Bounds on the magnetization of the site-dependent Hubbard model on the plaquette ladder at n = 1

Spin-½ electrons move on an infinite one-dimensional lattice with sites A, B, C and D in each cell. Each cell's bonds, with the far end's cell offset in brackets, are of three types:
  α (in plaquettes): A–B, C–D, with t = 1
  β (in plaquettes): A–C, B–D, with t = 1
  γ (between plaquettes): B–A(1), D–C(1), with t = 0.8
Each site has three bonds.

  H = −Σ_bonds t T_ij + Σ_sites (U/2) q_i²,

with T_ij = Σ_σ (c†_iσ c_jσ + h.c.) and q_i = n_i − 1. Here U = 2 on A and D; U = 0 on B and C. There is n = 1 electron per site. Let m be twice the total Sᶻ per site, and e(m) the lowest energy per site at that m. How large can m be in a ground state, with and without a field term −b m?

Bounds are rounded outwards (lower ones down, upper ones up), the lines' intercepts down and trial values Φ up; a tiny safety margin can shift even round values. Percentages come from the printed numbers, and the percentage of saturation is rounded up.

Lower bounds come from Anderson's argument. In a symmetry-averaged state equivalent terms have equal means, so one cell of H − 2bSᶻ has the same mean as any cluster operator h with the same total coefficient for each type of term. That mean is at least the lowest level of h over all particle numbers. The equivalent sites are A ~ D and B ~ C. The coefficients are optimized on the sites A0 B0 D0 A1, and then on A0 B0 C0 D0 A1 B1 C1, there with T_ij and S_i·S_j allowed on further pairs (S_i the spin at i), in 4 s a point. Sites are named by position, so B1 is site B of cell 1. Upper bounds are from matrix-product states of bond dimension up to 56. The gap between the two is given relative to the energy 1.091 that the lowest trial state gains over uncorrelated sites, filled at random so as to minimize just the on-site terms. These have energy 0.

At m = 1/4, with sites numbered from 1 as listed, the coefficients on four sites, at b = 0, round to
  h = −2 T_12 − 2 T_23 − 1.6 T_24 + 0.98 q_1² + 0.99 q_3² + 0.03 q_4² − 0.02 Sᶻ_1 − 0.01 Sᶻ_3 + 0.03 Sᶻ_4.
With 0, 1, 2, … electrons the lowest levels are about 2.00, −1.68, −5.18, −5.80, −5.948, −5.80, −5.18, −1.68, 2.00. The proved minimum gives e ≥ −5.9481/4 ≥ −1.488. A separate certificate, not shown, has less rounded coefficients, and its own minimum over all particle numbers gives −1.487.

At m = 5/6, the coefficients on four sites, at b = 2.47, round to
  h = −2 T_12 − 2 T_23 − 1.6 T_24 + 0.73 q_1² + 0.73 q_3² + 0.54 q_4² − 3.53 Sᶻ_1 − 3.53 Sᶻ_3 − 2.82 Sᶻ_4 − 9.88 Sᶻ_2.
The levels are about 2.00, −5.15, −7.65, −9.74, −9.880, −9.74, −7.65, −5.15, 2.00. The proved minimum gives e ≥ [−9.8801 + 2.47 × 10/3]/4 ≥ −0.412.

The table's other lower bounds, including all those on 7 sites, come from separate certificates that are not shown. Unless stated otherwise, what follows uses the better lower bound in each row. Full polarization is m = 1. Each certificate holds at every m, as a line of slope b below e(m).
m | lower bound, 4 sites | lower bound, 7 sites | upper bound | gap | the better bound's line
0 | −1.487 | −1.230 | −1.091 | 13% | −1.23 + 0.001m
1/4 | −1.487 | −1.143 | −1.040 | 9.4% | −1.303 + 0.638m
1/2 | −1.235 | −0.974 | −0.917 | 5.2% | −1.404 + 0.86m
2/3 | −0.823 | −0.763 | −0.706 | 5.2% | −1.791 + 1.541m
3/4 | −0.618 | −0.603 | −0.557 | 4.2% | −2.411 + 2.41m
5/6 | −0.412 | −0.402 | −0.384 | 1.6% | −2.411 + 2.41m
The fully polarized state is a single product state, with e(1) = 0 exactly.

Without a field, no line may lie above a trial energy at the ground state's m. Here the state with m = 0 reaches −1.091, so m ≤ (−1.091 + 1.303)/0.638 ≤ 0.34. That is 34% of saturation at most. By convexity and spin reversal e(0) is the minimum, so full polarization costs at least 0.000 + 1.091 = 1.091 and at most 0.000 + 1.230 = 1.23 per site. To beat the state with m = 5/6, saturation needs b ≥ (0.000 + 0.384)/(1/6) ≥ 2.304.

In a field, m minimizes e − bm. A line a + sm and a trial value Φ of e − bm then require a + (s − b)m ≤ Φ.
  At b = 0.5 the state with m = 1/2 reaches −1.167, so m ≤ (−1.167 + 1.791)/(1.541 − 0.5) ≤ 0.60.
  At b = 1 the state with m = 1/2 reaches −1.417, so m ≥ (−1.417 + 1.303)/(0.638 − 1) ≥ 0.31 and m ≤ (−1.417 + 1.791)/(1.541 − 1) ≤ 0.70.
  At b = 1.4 the state with m = 2/3 reaches −1.639, so m ≥ (−1.639 + 1.303)/(0.638 − 1.4) ≥ 0.44 and m ≤ (−1.639 + 2.411)/(2.41 − 1.4) ≤ 0.77.
  At b = 1.9 the state with m = 3/4 reaches −1.982, so m ≥ (−1.982 + 1.404)/(0.86 − 1.9) ≥ 0.55 and m ≤ (−1.982 + 2.411)/(2.41 − 1.9) ≤ 0.85.

Convexity also brackets the field that holds a given m between chords (lower limits under 0.01 are left out):
  m = 1/4: b ≤ (−0.917 + 1.143)/0.25 ≤ 0.91
  m = 1/2: b ≥ (−0.974 + 1.040)/0.25 ≥ 0.26 and b ≤ (−0.706 + 0.974)/(1/6) ≤ 1.61
  m = 2/3: b ≥ (−0.763 + 0.917)/(1/6) ≥ 0.92 and b ≤ (−0.384 + 0.763)/(1/6) ≤ 2.28
  m = 3/4: b ≥ (−0.603 + 0.917)/0.25 ≥ 1.25 and b ≤ (0.000 + 0.603)/0.25 ≤ 2.42
  m = 5/6: b ≥ (−0.402 + 0.557)/(1/12) ≥ 1.86 and b ≤ (0.000 + 0.402)/(1/6) ≤ 2.42